Handy–Bessis bounds for a linear rotor in the potential 3 cos θ − 10 cos³θ + 15 cos⁶θ, with M = 1

A linear rigid rotor at an angle θ to a field has H = J² + V, with V = 3 cos θ − 10 cos³θ + 15 cos⁶θ, in units of its rotational constant. Its angular momentum about the field is M = 1, and J is not truncated. Bound the lowest level of this sector, E₀.

Bounds, including derived ones, are rounded outwards (lower ones down, upper ones up). Widths and widening factors come from the printed numbers.

Let z = cos θ, with a prime for d/dz. The lowest state has no node, so μₜ = ∫zᵗ Gψ dz, with G = (1 − z²)^(1/2), are the moments of a positive measure. For a test function Gh, (H − E)Gh = GR with
  R = (z² − 1)h″ + 4zh′ + (15z⁶ − 10z³ + 3z + 2 − E)h.
At E = E₀, ∫GRψ dz = 0. Taking h = zᵗ gives
  15μₜ₊₆ − 10μₜ₊₃ + 3μₜ₊₁ + [(t + 1)(t + 2) − E]μₜ − t(t − 1)μₜ₋₂ = 0
With μ₀ = 1, in terms of E, μ₁, μ₂, μ₃, μ₄ and μ₅,
  μ₆ = (−2 + E − 3μ₁ + 10μ₃)/15
  μ₇ = (−6μ₁ + Eμ₁ − 3μ₂ + 10μ₄)/15
  μ₈ = (2 − 12μ₂ + Eμ₂ − 3μ₃ + 10μ₅)/15
  μ₉ = (−4 + 2E + 12μ₁ − 40μ₃ + 3Eμ₃ − 9μ₄)/45

Their Hankel matrix must be positive, also when weighted by 1 − z². For instance,
  μ₄μ₆ − μ₅² = (−2μ₄ + Eμ₄ − 3μ₁μ₄ + 10μ₃μ₄ − 15μ₅²)/15 ≥ 0
Where that fails, some h has R > 0, which the integral above forbids at E₀. At E = 1.3,
  h = 1
  h′ = 0
  h″ = 0
  R = 15z⁶ − 10z³ + 3z + 0.7
R is positive for −1 < z < 1, with minimum 0.081 at z ≈ −0.304. As h > 0 too, the local energy E + R/h exceeds E, and E₀ > 1.3 (Barta).
At E = 2.4,
  h = −z⁶ − 200z⁵ − 200z⁴ + 430z³ − 190z² − 50z + 850
  h′ = −6z⁵ − 1000z⁴ − 800z³ + 1290z² − 380z − 50
  h″ = −30z⁴ − 4000z³ − 2400z² + 2580z − 380
  R = −15z¹² − 3000z¹¹ − 3000z¹⁰ + 6460z⁹ − 850z⁸ + 1247z⁷ + 7796.4z⁶ − 6620z⁵ − 3700z⁴ + 2498z³ + 426z² − 210z + 40
R is positive for −1 < z < 1, with minimum 9.5 at z ≈ −0.500. Also h > 0, so E₀ > 2.4.
At E = 4,
  h = z² − 1.3
  h′ = 2z
  h″ = 2
  R = 15z⁸ − 19.5z⁶ − 10z⁵ + 16z³ + 8z² − 3.9z + 0.6
R is positive for −1 < z < 1, with minimum 0.24 at z ≈ 0.165. Here h < 0, so the local energy E + R/h is below E, and E₀ < 4.
At E = 2.55,
  h = z⁶ + 20z⁵ + 24z⁴ − 44z³ + 22z² + 4.3z − 87.4
  h′ = 6z⁵ + 100z⁴ + 96z³ − 132z² + 44z + 4.3
  h″ = 30z⁴ + 400z³ + 288z² − 264z + 44
  R = 15z¹² + 300z¹¹ + 360z¹⁰ − 670z⁹ + 130z⁸ − 172.5z⁷ − 757.55z⁶ + 641z⁵ + 453.8z⁴ − 227.8z³ − 67.2z² + 16.635z + 4.07
R is positive for −1 < z < 1, with minimum 0.15 at z ≈ 0.402. Here h < 0, so the local energy E + R/h is below E, and E₀ < 2.55.
The table has the best bounds found as more moments are used, each with an exactly checked h. Diagonalization guides the search for E. The interval's width is relative to the first excitation energy in this sector, E₁ − E₀ ≈ 5.10.

moments up to | matrix size | E₀ | width | seconds
z⁶ | 4 | [1.3, 24.1] | 4.5 | 0.04
z⁸ | 5 | [1.6, 3.6] | 0.39 | 0.04
z¹⁰ | 6 | [2.20, 2.79] | 0.12 | 0.04
z¹² | 7 | [2.43, 2.533] | 0.020 | 0.04
z¹⁴ | 8 | [2.4905, 2.4978] | 0.0014 | 0.05
z¹⁶ | 9 | [2.4927, 2.4972] | 8.8×10⁻⁴ | 0.06
z²⁰ | 11 | [2.494760, 2.494814] | 1.1×10⁻⁵ | 0.09
z²⁴ | 13 | [2.49478751, 2.49478776] | 4.9×10⁻⁸ | 0.2

With moments up to z¹⁰: leaving out the matrix weighted by 1 − z² widens the interval to [1.8, 2.80], by a factor of 1.7.

E₀ is concave in the coefficient of z⁶ in V, with slope ⟨z⁶⟩. The same method gives E₀ ≥ 2.4311994 at 13 and E₀ ≥ 2.5540731 at 17. The chords to E₀ ≤ 2.49478776 at 15 put ⟨z⁶⟩ in [0.0296, 0.0318], and diagonalization gives 0.0307.

Perturbation theory about the free rotor multiplies its lowest state by 1 + h₁ + h₂ + …, with
  h₁ = (21z − 90z² + 140z³ − 75z⁴ − 70z⁶)/252
Its partial sums, of the terms as rounded, compare with the best bounds on E₀ as follows.

order | energy term | sum | (sum − nearer bound)/(E₁ − E₀)
0 and 1 | 19/7 ≈ 2.7143 | 2.7143 | 0.043
2 | ≈ −0.3845 | 2.3298 | −0.032
3 | ≈ 0.3061 | 2.6359 | 0.028
4 | ≈ −0.2563 | 2.3796 | −0.023
5 | ≈ 0.2025 | 2.5821 | 0.017
6 | ≈ −0.1461 | 2.4360 | −0.012

Let E* be the lowest level for M = 2. With test functions (1 − z²) h,
  R = (z² − 1)h″ + 6zh′ + (15z⁶ − 10z³ + 3z + 6 − E)h
  15μₜ₊₆ − 10μₜ₊₃ + 3μₜ₊₁ + [(t + 2)(t + 3) − E]μₜ − t(t − 1)μₜ₋₂ = 0
  μ₆ = (−6 + E − 3μ₁ + 10μ₃)/15
  μ₇ = (−12μ₁ + Eμ₁ − 3μ₂ + 10μ₄)/15
  μ₈ = (2 − 20μ₂ + Eμ₂ − 3μ₃ + 10μ₅)/15
At E = 6.1,
  h = −z⁴ + 4z³ − z² − z + 10.6
  h′ = −4z³ + 12z² − 2z − 1
  h″ = −12z² + 24z − 2
  R = −15z¹⁰ + 60z⁹ − 15z⁸ − 5z⁷ + 119z⁶ + 7z⁵ − 13.9z⁴ − 13.4z³ − 4.9z² + 1.9z + 0.94
R is positive for −1 < z < 1, with minimum 0.12 at z ≈ 0.462. Also h > 0, so E* > 6.1.
At E = 6.5,
  h = z⁴ − z³ + 0.7z² + 0.5z − 3.2
  h′ = 4z³ − 3z² + 1.4z + 0.5
  h″ = 12z² − 6z + 1.4
  R = 15z¹⁰ − 15z⁹ + 10.5z⁸ − 2.5z⁷ − 38z⁶ − 4z⁵ + 27.5z⁴ + 10.6z³ − 1.05z² − 0.85z + 0.2
R is positive for −1 < z < 1, with minimum 0.097 at z ≈ 0.157. Here h < 0, so the local energy E + R/h is below E, and E* < 6.5.
Moments up to z²⁴ put E* in [6.26463606, 6.26463612], and E* − E₀ in [3.76984830, 3.76984861].